Thermal correlation of the spin-½ XY ferromagnet on the chain at T = 4

The infinite chain has a site at each integer. Bonds join sites that differ by 1. Each site has Pauli matrices X, Y, Z, and H is the sum of −XᵢXⱼ − YᵢYⱼ over bonds. Bound ⟨X₁X₂⟩, where spin 1 is on the site at 0 and spin 2 is on the site at 1, in any equilibrium state at temperature T = 4 that has all of H's symmetries.

Bounds are rounded outwards (lower ones down, upper ones up), unless marked "about". Gaps come from the printed numbers.

In equilibrium no local operator a can lower the free energy, which gives the energy–entropy balance ⟨a†[H,a]⟩/T ≥ ⟨a†a⟩ ln(⟨a†a⟩/⟨aa†⟩). The right side is convex, and so at least its tangent (1 + t)⟨a†a⟩ − c⟨aa†⟩ whenever c ≥ eᵗ.

Let spins 3 and 4 be those at positions −1 and 2. Then [H, X₁] = 2iZ₁Y₂ + 2iZ₁Y₃ and [H, Z₁] = 2iY₁X₂ + 2iY₁X₃ − 2iX₁Y₂ − 2iX₁Y₃, and so on. Symmetry, with complex conjugation, reduces the averages needed below to m₁ = ⟨X₁X₂⟩, m₂ = ⟨Z₁Z₂⟩ and m₃ = ⟨X₂X₃⟩. Each inequality is scaled to whole numbers.

For a lower bound:
a = X₁X₂ + Y₁Y₂ − Z₁Z₂ has ⟨a†a⟩ = 3 + 4m₁ − 2m₂, ⟨aa†⟩ = 3 + 4m₁ − 2m₂ and ⟨a†[H,a]⟩ = 16m₁ + 16m₃, and with t = 0, c = 1 gives m₁ + m₃ ≥ 0.
a = X₂ + X₁ − iY₁Z₂ − iZ₁Y₂ has ⟨a†a⟩ = 4 + 4m₂, ⟨aa†⟩ = 4 + 8m₁ − 4m₂ and ⟨a†[H,a]⟩ = −8 + 16m₁ − 8m₂, and with t = −1/4, c = 11/14 gives −13 + 72m₁ − 57m₂ ≥ 0.
a = Z₂ − iX₁Y₂ + iY₁X₂ − Z₁ has ⟨a†a⟩ = 4 − 8m₁ − 4m₂, ⟨aa†⟩ = 4 + 8m₁ − 4m₂ and ⟨a†[H,a]⟩ = −16 + 48m₁ + 16m₂ − 16m₃, and with t = −1/2, c = 5/8 gives −7 + 42m₁ + 7m₂ − 8m₃ ≥ 0.
Added with weights 60, 1, 8, these make −69 + 468m₁ − m₂ − 4m₃ ≥ 0. As no m exceeds 1 in size, m₁ ≥ 16/117, about 0.137.

For an upper bound:
a = X₁X₂ + Y₁Y₂ + Z₁Z₂ has ⟨a†a⟩ = 3 − 4m₁ − 2m₂, ⟨aa†⟩ = 3 − 4m₁ − 2m₂ and ⟨a†[H,a]⟩ = 16m₁ − 16m₃, and with t = 0, c = 1 gives m₁ − m₃ ≥ 0.
a = X₂ + X₁ + iY₁Z₂ + iZ₁Y₂ has ⟨a†a⟩ = 4 + 8m₁ − 4m₂, ⟨aa†⟩ = 4 + 4m₂ and ⟨a†[H,a]⟩ = 8 + 32m₁ − 8m₂ + 16m₃, and with t = 1, c = 11/4 gives 5 − 8m₁ + 17m₂ + 4m₃ ≥ 0.
a = Z₂ + iX₁Y₂ − iY₁X₂ − Z₁ has ⟨a†a⟩ = 4 + 8m₁ − 4m₂, ⟨aa†⟩ = 4 − 8m₁ − 4m₂ and ⟨a†[H,a]⟩ = 16 + 48m₁ − 16m₂ + 16m₃, and with t = 3/2, c = 9/2 gives 3 − 11m₁ − 3m₂ + m₃ ≥ 0.
Added with weights 19, 2, 11, these make 43 − 118m₁ + m₂ ≥ 0. As no m exceeds 1 in size, m₁ ≤ 22/59, about 0.373.

Imposing this for every a on k connected sites, at 12 equally spaced t up to ±1.1, with stationarity and positive density matrices on k + 1 sites, is a semidefinite program. Gaps are relative to a 14-site cluster's uncertified 0.24.
k | shapes of k sites | unknown averages | m₁ ≥ | m₁ ≤ | gap | time
1 | 1 | 2 | −0.003 | 1.000 | 418% | 0.1 s
2 | 1 | 4 | 0.149 | 0.365 | 90% | 0.1 s
3 | 1 | 15 | 0.191 | 0.297 | 44% | 0.4 s
4 | 1 | 37 | 0.210 | 0.266 | 23% | 6 s

At k = 4, the range is [−0.667, 0.667] without the balance inequalities, [0.210, 0.622] with only the negative t, [0.157, 0.266] with only the positive t, and [0.206, 0.271] with four t up to ±0.9. Leaving out stationarity changes neither end by as much as 0.001. At other temperatures, with the t spaced to suit, it is [0.061, 0.064] at T = 16, [0.116, 0.131] at T = 8, [0.329, 0.487] at T = 2 and [0.419, 0.647] at T = 1.